From DQ towards DQG, one inequality at a time: triplet BeP⁻, (6e, 7o)

The bond length is set to 1.97 Å. H is the Coulomb Hamiltonian of 6 electrons in the 7 natural orbitals of a ³B₁ CASSCF/cc-pVDZ solution, with 7 inner orbitals (5 a₁, 1 b₁, 1 b₂) kept full. This finite model is defined by its integrals in double precision, and its lower bounds say nothing about the continuum.

Orbitals (C2v labels; main atomic weights; outer means beyond the valence shells):
1 (b₂): π; P 3p 85%, Be 2p 14%
2 (a₁): σ; P 3p 65%, P 3s 20%
3 (a₁): σ on Be; Be 2s 54%, Be 2p 31%
4 (b₁): P 3pπ
5 (b₂): π*; Be 2p 66%, P 3p 12%, non-valence 22%
6 (b₁): π*; Be 2p 59%, P 3p 9%, non-valence 32%
7 (a₁): partly outer σ

The determinant Φ with occupations |2211000⟩ and unpaired spins up lies at −355.3194 hartree. E is H's lowest triplet eigenvalue, in millihartree (mEh) from there, and −E will be called the correlation energy. Starting from the DQ lower bound, how much does each short violated inequality of type G buy?

Energy bounds are rounded outwards (lower ones down, upper ones up). The gaps and percentages that follow come from the printed numbers.

⟨H⟩ is linear in the one- and two-electron density matrices (the moments), so its minimum under conditions that every state obeys is a lower bound, here certified in interval arithmetic. The minimizing moments are called the optimum. With annihilators a, occupations n = a†a and their total N, ⟨B†B⟩ ≥ 0 for any linear combination B of monomials aa (D), a†a† (Q) or a†a (G). With S_z = S = 1, the sum rules are ⟨X(N↑ − 4)⟩ = ⟨X(N↓ − 2)⟩ = ⟨XS₊⟩ = 0 for X = 1 or a†a.

Full CI (150 ³B₁ functions) gives a state Ψ with the leading weights |2211000⟩ 0.954, |0211200⟩ 0.0083, |1111101⟩ 0.0062, |1210110⟩ 0.0054, |2011020⟩ 0.0045, |2011200⟩ 0.0038 and occupations 1.965, 1.956, 1.003, 0.992, 0.042, 0.023, 0.020. Another triplet lies only about 2.7 mEh higher, so an optimum may resemble a mixture of states more than Ψ. Ψ proves E ≤ −44.25 and is numerically exact, so a lower bound's gap to that is its own slack. DQ gives E ≥ −244.9, a gap of 453% of the correlation energy, and DQG gives E ≥ −49.50 (12%, in 0.7 s). Each step below finds a few monomials that expose a violation in the last optimum, imposes the condition on all their combinations (a small block of its matrix), and minimizes again. Progress is given as a share of the way from DQ to DQG. Moments are uncertified, and those of the DQ optimum include the occupations 1.433, 1.585, 0.957, 1.313, 0.327, 0.261, 0.124.

Step 1. The optimum violates G on orbitals 1 [π], 3 [σ on Be] and 5 [π*]. Take B₁ = a†₅↑a₃↓ and B₂ = a†₁↑a₃↓.
rounded mean of | Ψ | DQ
B₁†B₁ = n₃↓(1−n₅↑) = n₃↓ − n₃↓n₅↑ | 0.003 | 0.039
B₂†B₂ = (1−n₁↑)n₃↓ = n₃↓ − n₁↑n₃↓ | 0.002 | −0.011
B₁†B₂ = −n₃↓a†₁↑a₅↑ | 0.000 | −0.156
The last column's −0.011 for B₂ is already impossible, and the cross term makes it worse. For B = B₁ + B₂, ⟨B†B⟩ = 0.039 − 0.011 − 2×0.156 = −0.284, against 0.005 in Ψ. Then E ≥ −243.1, up by 1.8, and 0.9% of the way.

Step 2. The optimum violates G on orbitals 1 [π], 3 [σ on Be] and 5 [π*]. Take B₁ = a†₃↑a₅↓ and B₂ = a†₃↑a₁↓.
rounded mean of | Ψ | after step 1
B₁†B₁ = (1−n₃↑)n₅↓ = n₅↓ − n₃↑n₅↓ | 0.000 | 0.038
B₂†B₂ = n₁↓(1−n₃↑) = n₁↓ − n₁↓n₃↑ | 0.002 | 0.028
B₁†B₂ = (1 − n₃↑)a†₅↓a₁↓ | 0.000 | −0.122
In the last column the cross term's size exceeds the Cauchy–Schwarz limit √(0.038×0.028) = 0.033. For B = B₁ + B₂, ⟨B†B⟩ = 0.038 + 0.028 − 2×0.122 = −0.178, against 0.002 in Ψ. Then E ≥ −241.9, up by 1.2, and 1.5% of the way.

Step 3. The optimum violates G on orbitals 3 [σ on Be], 4 [P 3pπ] and 6 [π*]. Take B₁ = a†₃↑a₆↓ and B₂ = a†₃↑a₄↓.
rounded mean of | Ψ | after step 2
B₁†B₁ = (1−n₃↑)n₆↓ = n₆↓ − n₃↑n₆↓ | 0.000 | 0.019
B₂†B₂ = (1−n₃↑)n₄↓ = n₄↓ − n₃↑n₄↓ | 0.001 | −0.033
B₁†B₂ = (1 − n₃↑)a†₆↓a₄↓ | 0.000 | 0.103
The last column's −0.033 for B₂ is already impossible, and the cross term makes it worse. For B = B₁ − B₂, ⟨B†B⟩ = 0.019 − 0.033 − 2×0.103 = −0.220, against 0.001 in Ψ. Then E ≥ −239.7, up by 2.2, and 2.7% of the way.

Step 4. The optimum violates G on orbitals 3 [σ on Be] and 4 [P 3pπ]. For B = a†₄↑a₃↓, B†B = n₃↓(1−n₄↑) = n₃↓ − n₃↓n₄↑ has the mean 0.001 in Ψ, but −0.067 in that optimum. Then E ≥ −238.8, up by 0.9, and 3.1% of the way.

Step 5. The optimum violates G on orbitals 3 [σ on Be], 4 [P 3pπ] and 6 [π*]. Take B₁ = a†₆↑a₃↓ and B₂ = a†₄↑a₃↓.
rounded mean of | Ψ | after step 4
B₁†B₁ = n₃↓(1−n₆↑) = n₃↓ − n₃↓n₆↑ | 0.004 | 0.061
B₂†B₂ = n₃↓(1−n₄↑) = n₃↓ − n₃↓n₄↑ | 0.001 | 0.000
B₁†B₂ = −n₃↓a†₄↑a₆↑ | 0.000 | 0.139
In the last column B₂ has a mean square of about zero, which by Cauchy–Schwarz leaves no room for such a cross term. For B = B₁ − B₂, ⟨B†B⟩ = 0.061 + 0.000 − 2×0.139 = −0.217, against 0.005 in Ψ. Then E ≥ −236.4, up by 2.4, and 4.4% of the way.

Step 6. The optimum violates G on orbitals 1 [π], 4 [P 3pπ] and 5, 6 [π*]. Take B₁ = a†₆↑a₁↓ and B₂ = a†₄↑a₅↓.
rounded mean of | Ψ | after step 5
B₁†B₁ = n₁↓(1−n₆↑) = n₁↓ − n₁↓n₆↑ | 0.967 | 0.465
B₂†B₂ = (1−n₄↑)n₅↓ = n₅↓ − n₄↑n₅↓ | 0.004 | 0.041
B₁†B₂ = a†₁↓a₆↑a†₄↑a₅↓ = −a†₁↓a†₄↑a₆↑a₅↓ | −0.058 | −0.276
In the last column the cross term's size exceeds the Cauchy–Schwarz limit √(0.465×0.041) = 0.138. For B = B₁ + 2B₂, ⟨B†B⟩ = 0.465 + 4×0.041 − 4×0.276 = −0.475, against 0.751 in Ψ. Then E ≥ −233.9, up by 2.5, and 5.6% of the way.

Step 7. The optimum violates G on orbitals 1 [π] and 5 [π*]. Take B₁ = a†₅↑a₁↓ and B₂ = a†₁↑a₅↓.
rounded mean of | Ψ | after step 6
B₁†B₁ = n₁↓(1−n₅↑) = n₁↓ − n₁↓n₅↑ | 0.970 | 0.442
B₂†B₂ = (1−n₁↑)n₅↓ = n₅↓ − n₁↑n₅↓ | 0.009 | 0.037
B₁†B₂ = a†₁↓a₅↑a†₁↑a₅↓ = −a†₁↑a†₁↓a₅↓a₅↑ | 0.092 | 0.265
In the last column the cross term's size exceeds the Cauchy–Schwarz limit √(0.442×0.037) = 0.128. For B = B₁ − 2B₂, ⟨B†B⟩ = 0.442 + 4×0.037 − 4×0.265 = −0.470, against 0.638 in Ψ. Then E ≥ −230.2, up by 3.7, and 7.5% of the way.

Step 8. The optimum violates G on orbitals 1 [π], 4 [P 3pπ] and 5, 6 [π*]. Take B₁ = a†₅↑a₄↓ and B₂ = a†₁↑a₆↓.
rounded mean of | Ψ | after step 7
B₁†B₁ = n₄↓(1−n₅↑) = n₄↓ − n₄↓n₅↑ | 0.003 | 0.306
B₂†B₂ = (1−n₁↑)n₆↓ = n₆↓ − n₁↑n₆↓ | 0.000 | 0.016
B₁†B₂ = a†₄↓a₅↑a†₁↑a₆↓ = −a†₁↑a†₄↓a₆↓a₅↑ | 0.000 | −0.224
In the last column the cross term's size exceeds the Cauchy–Schwarz limit √(0.306×0.016) = 0.070. For B = B₁ + 2B₂, ⟨B†B⟩ = 0.306 + 4×0.016 − 4×0.224 = −0.526, against 0.003 in Ψ. Then E ≥ −226.2, up by 4.0, and 9.6% of the way.

Step 9. The optimum violates G on orbitals 4 [P 3pπ] and 6 [π*]. Take B₁ = a†₆↑a₄↓ and B₂ = a†₄↑a₆↓.
rounded mean of | Ψ | after step 8
B₁†B₁ = n₄↓(1−n₆↑) = n₄↓ − n₄↓n₆↑ | 0.001 | 0.360
B₂†B₂ = (1−n₄↑)n₆↓ = n₆↓ − n₄↑n₆↓ | 0.000 | 0.021
B₁†B₂ = a†₄↓a₆↑a†₄↑a₆↓ = −a†₄↑a†₄↓a₆↓a₆↑ | 0.000 | 0.217
In the last column the cross term's size exceeds the Cauchy–Schwarz limit √(0.360×0.021) = 0.087. For B = B₁ − 2B₂, ⟨B†B⟩ = 0.360 + 4×0.021 − 4×0.217 = −0.424, against 0.001 in Ψ. Then E ≥ −222.0, up by 4.2, and 12% of the way.

Step 10. The optimum violates G on orbitals 1 [π], 2 [σ] and 3 [σ on Be]. Take B₁ = a†₃↑a₁↓ and B₂ = a†₁↑a₂↓.
rounded mean of | Ψ | after step 9
B₁†B₁ = n₁↓(1−n₃↑) = n₁↓ − n₁↓n₃↑ | 0.002 | 0.068
B₂†B₂ = (1−n₁↑)n₂↓ = n₂↓ − n₁↑n₂↓ | 0.013 | −0.011
B₁†B₂ = a†₁↓a₃↑a†₁↑a₂↓ = a†₁↑a†₁↓a₃↑a₂↓ | 0.000 | 0.079
The last column's −0.011 for B₂ is already impossible, and the cross term makes it worse. For B = B₁ − B₂, ⟨B†B⟩ = 0.068 − 0.011 − 2×0.079 = −0.101, against 0.015 in Ψ. Then E ≥ −221.9, up by 0.1, and 12% of the way.

Some later steps, taken in the same way:
step | type | the block's lowest eigenvalue | E ≥ | of the way | gap over −E
15 | G | −0.048 | −216.9 | 14% | 390%
20 | G | −0.037 | −210.7 | 18% | 376%
30 | G | −0.050 | −201.2 | 22% | 355%
40 | G | −0.038 | −196.2 | 25% | 343%

At step 10, withdrawing the block of step 1, 2, 3, 4, 5, 6, 7, 8, 9 or 10 would cost 13.4, 11.4, 9.9, under 0.1, 8.2, 9.6, 9.2, 8.2, 4.1 or 0.1 mEh. After step 40, the whole matrix still has an eigenvalue of −0.62 in G.